The first gap of a non-separable two-dimensional optical lattice, without searching the zone

An atom in the infinite continuum has H = −(∂x² + 1.5∂y²) + V, of period 2π in each coordinate, with

V = −1.5 C₁ − C₂ − 0.4 C₃ + 0.3 C₄
C₁ = cos x
C₂ = cos y
C₃ = cos x cos y
C₄ = cos x cos 2y

All quantities are dimensionless, and Eₙ(k) is the nth Bloch level. Bound Δ = min E₂(k) − max E₁(k).

Bounds are rounded outwards (lower ones down, upper ones up). Percentages and bounds on Δ come from the printed numbers.

First compare with separable potentials. For factors in [−1, 1], a product falls short of 1 by at most the sum of their shortfalls, and is at most the mean of their squares. Both bounds are exact at the origin:

−1 + cos x + cos y ≤ C₃ ≤ 1/2 + (1/4) cos 2x + (1/4) cos 2y
−1 + cos x + cos 2y ≤ C₄ ≤ 1/2 + (1/4) cos 2x + (1/4) cos 4y
V ≥ V₋ = −0.5 − 1.2 cos x − 0.1 cos 2x − cos y + 0.2 cos 2y
V ≤ V₊ = 0.55 − 1.9 cos x + 0.075 cos 2x − 1.4 cos y + 0.075 cos 4y

Their bands are sums of one-dimensional bands, whose edges are periodic or antiperiodic levels. Leaving out the constants:

axis | V₋: band 1 starts above | V₋: band 2 starts above | V₊: band 1 ends below
x | −0.529 | 0.648 | −0.966
y | −0.269 | 0.738 | −0.454

So E₁ ≤ 0.55 − 0.966 − 0.454 = −0.87 and, exciting along y, E₂ ≥ −0.5 − 0.529 + 0.738 = −0.291. That proves Δ ≥ 0.579.

Next put walls at x, y = ±π. Every Bloch state is allowed by free (Neumann) walls, and every state within hard (Dirichlet) walls obeys any Bloch condition. So at all k, E₂ is at least the second free level N₂, and E₁ at most the first hard level D₁. The box's states separate by parity. Term by term V ≥ −(1.5×1 + 1×1 + 0.4×1 + 0.3×1) = −3.2, and subdividing the cell proves V ≥ v = −2.61.

The factor cosⁿ(x/2) vanishes on the walls, and has ⟨−∂x²⟩ = n²/(8n − 4) and ⟨cos hx⟩ = n!²/[(n − h)!(n + h)!]. The product with n = 3 and 2 has kinetic energy 9/20 + 1/2, and ⟨C₁⟩ = 3/4, ⟨C₂⟩ = 2/3, ⟨C₃⟩ = 1/2 and ⟨C₄⟩ = 1/8. So D₁ ≤ −1.004, which with the bound from V₋ gives Δ ≥ 0.713.

N₂ is the least of the second all-even free level and the other parities' lowest ones. To see how one is bounded, take the lowest that is odd only in y.

function | kinetic energy t | mean square
f₁ = sin(y/2) | 0.375 | 1/2
f₂ = cos x sin(y/2) | 1.375 | 1/4
f₃ = sin(3y/2) | 3.375 | 1/2
f₄ = cos 2x sin(y/2) | 4.375 | 1/4
f₅ = cos x sin(3y/2) | 4.375 | 1/4
f₆ = cos 2x sin(3y/2) | 7.375 | 1/4
f₇ = sin(5y/2) | 9.375 | 1/2
f₈ = cos x sin(5y/2) | 10.375 | 1/4
f₉ = cos 2x sin(5y/2) | 13.375 | 1/4

C₁f₁ = f₂
C₂f₁ = −(1/2) f₁ + (1/2) f₃
C₃f₁ = −(1/2) f₂ + (1/2) f₅
C₄f₁ = −(1/2) f₅ + (1/2) f₈
Vf₁ = 0.5 f₁ − 1.3 f₂ − 0.5 f₃ − 0.35 f₅ + 0.15 f₈
C₁f₂ = (1/2) f₁ + (1/2) f₄
C₂f₂ = −(1/2) f₂ + (1/2) f₅
C₃f₂ = −(1/4) f₁ + (1/4) f₃ − (1/4) f₄ + (1/4) f₆
C₄f₂ = −(1/4) f₃ − (1/4) f₆ + (1/4) f₇ + (1/4) f₉
Vf₂ = −0.65 f₁ + 0.5 f₂ − 0.175 f₃ − 0.65 f₄ − 0.5 f₅ − 0.175 f₆ + 0.075 f₇ + 0.075 f₉

Orthogonal to f₁ and f₂, H ≥ t + v ≥ 3.375 − 2.61 = 0.765. So E = −0.19 is a lower bound if the Schur complement of H − E on f₁ and f₂ is nonnegative. Each other function lowers that by at most the product of its couplings over t + v − E, which leaves 1/2 × [[a, b], [b, c]], with
a = 1.065 − 0.25/0.955 − 0.06125/1.955 − 0.01125/7.955 ≥ 0.77
c = 1.0325 − 0.030625/0.955 − 0.33625/1.955 − 0.0153125/4.955 − 0.005625/6.955 − 0.0028125/10.955 ≥ 0.824
|b| = |−0.65 − 0.0875/0.955 − 0.0875/1.955| ≤ 0.787
As a > 0 and ac ≥ b², this level is at least −0.19. That is above the −0.291 from V₋.

In large bases of sines and cosines, Ritz's method and a Schur complement, with V ≥ −2.61 on the omitted functions, give:

walls | first function | its energy | lowest level | second level
free | 1 | 0 | [−1.121, −1.120] | [1.173, 1.174]
free | sin(y/2) | 0.875 | [0.08659, 0.08660] | –
free | sin(x/2) | 1 | [0.332, 0.333] | –
free | sin(x/2) sin(y/2) | 1.775 | [1.398, 1.399] | –
hard | cos(x/2) cos(y/2) | −0.725 | [−1.04424, −1.04423] | –

So N₂ ≥ 0.08659, from the sin(y/2) level, D₁ ≤ −1.04423, and Δ ≥ 1.13082. Conversely, E₂ ≤ 0.08660 at k = (0, 1/2) and E₁ ≥ −1.04424 at (1/2, 1/2), so Δ ≤ 1.13084. Reflected in the walls, a box's states are Bloch states, and here the walls lose nothing within the precision. Smaller bases, with at least one function for each level, fall short of that upper bound on Δ as follows.

kinetic energy up to | free functions | N₂ ≥ | D₁ ≤ | Δ ≥ | relative shortfall | time
1 | 5 | −1.60 | −0.72 | −0.88 | 178% | 11 ms
2.5 | 10 | −0.21 | −0.72 | 0.51 | 55% | 19 ms
5 | 17 | 0.081 | −1.026 | 1.107 | 2.1% | 14 ms
10 | 33 | 0.08648 | −1.04401 | 1.13049 | 0.031% | 8 ms
20 | 60 | 0.08659 | −1.04422 | 1.13081 | 0.0027% | 11 ms

Moving one pair of walls to 0 and 2π gives N₂ ≥ −1.112 and D₁ ≤ 0.423 for x; N₂ ≥ −1.053 and D₁ ≤ 0.1 for y. Each of these fails to separate the bands.